The scattering parameter of the potential (1 + r)e^(−r) in the p wave, bounded by its Born series

In the continuum in three dimensions, H = −∇² + g v(r) (ħ = 1, mass ½), with v(r) = (1 + r)e^(−r). At zero energy and ℓ = 1 the radial function R approaches r − a/r². How tightly do N Born terms confine a at g = −2 and g = 3, and what changes with ℓ = 2?

Bounds are rounded outwards (lower ones down, upper ones up), as is the limit on the eigenvalues x, but coefficients in formulas go to the nearest. Percentages, except shares of μ, come from the printed numbers.

In the Born series a = m₀g − m₁g² + m₂g³ − …, each order inserts v and the zero-energy Green function min(r, s)/(3 max(r, s)²) once more. Piecewise Taylor polynomials enclose these nested integrals in 0.5 s:

m₀ = ∫ r⁴ v dr/3 = 48
m₁ ≈ 12.37500, m₂ ≈ 4.815729, m₃ ≈ 2.071627, m₄ ≈ 0.9198109, m₅ ≈ 0.4129543, m₆ ≈ 0.1861577

These are moments of a positive measure μ on the eigenvalues x of the Birman–Schwinger kernel K = √v (−∇²)⁻¹ √v, and a = ∫ g dμ/(1 + gx). Here Tr K = 1 and Tr K³ ≈ 0.098765, which exceeds each x³, so 0 < x < 1/2.1. For g > −2.1, Jensen's inequality for dμ shows that 48.0000g/(1 + 0.257813g) is below a for repulsion and above it for attraction. For x dμ it gives a ≤ 48.0000g − 12.3750g²/(1 + 0.389150g). For (1 − 2.1x)dμ, whose mean is (m₁ − 2.1m₂)/(m₀ − 2.1m₁) ≈ 0.102758, it gives a ≥ 28.0697g/(1 + 0.102758g) + 19.9303g/(1 + 10g/21). With m₀m₂ − m₁² ≈ 78.014, m₀m₃ − m₁m₂ ≈ 39.843 and m₁m₃ − m₂² ≈ 2.4451, the two-point Gauss rule sharpens the first formula to (48.0000g + 12.1395g²)/(1 + 0.510719g + 0.0313421g²). Decimals are shown rounded, while these formulas, the Born sums and the bounds use unrounded ones. The tables use such rules for N moments, fixing nodes at the ends of the range as needed (Radau, Lobatto), and gaps are relative to a as found by direct integration.

At g = −2 the sector has no bound state, since 2 < 2.1:
N | Born sum | lower | upper | gap
1 | −96.00 | −2016 | −96 | 369%
2 | −145.5 | −1136 | −198 | 180%
3 | −184.0 | −908 | −319 | 113%
4 | −217.2 | −829 | −456 | 72%
5 | −246.6 | −744 | −508 | 45%
6 | −273.0 | −628 | −519.3 | 21%
7 | −296.9 | −539 | −520.44 | 3.6%
Direct integration (uncertified) gives −520.55, so the four-term sum misses by 58% and the Gauss rule by 12%.

At g = 3 the series diverges, its radius being below m₁/m₂ ≈ 2.570:
N | Born sum | lower | upper | gap
1 | 144.0 | 59.2 | 144.0 | 94%
2 | 32.63 | 81.1 | 98.2 | 19%
3 | 162.6 | 88.9 | 92.7 | 4.2%
4 | −5.152 | 89.99 | 90.74 | 0.83%
5 | 218.4 | 90.18 | 90.331 | 0.17%
6 | −82.68 | 90.2829 | 90.307 | 0.027%
7 | 324.4 | 90.2848 | 90.28716 | 0.0026%
Direct integration (uncertified) gives 90.28678, so the upper bound has 60% of the slack at N = 4.

With ℓ = 2, R approaches r² − a/r³:
m₀ = ∫ r⁶ v dr/5 = 1152
m₁ ≈ 64.35000, m₂ ≈ 8.376516, m₃ ≈ 1.393755
Now Tr K = 3/5 = 0.6 and Tr K² ≈ 0.057407, so 0 < x < 1/4.1. For g > −4.1, 1030.97g/(1 + 0.0337846g) + 121.028g/(1 + 10g/41) ≤ a ≤ 1152.00g − 64.3500g²/(1 + 0.130171g). At g = −2 that is −2684 ≤ a ≤ −2651, around the integrated −2664.0, a gap of 1.2% instead of 113%. The Gauss rule (1152.00g + 158.692g²)/(1 + 0.193613g + 0.00354379g²) gives a ≤ −2662.4. Numerically, the largest x is 1/5.050 instead of 1/2.213, and its share of μ 13% instead of 45%.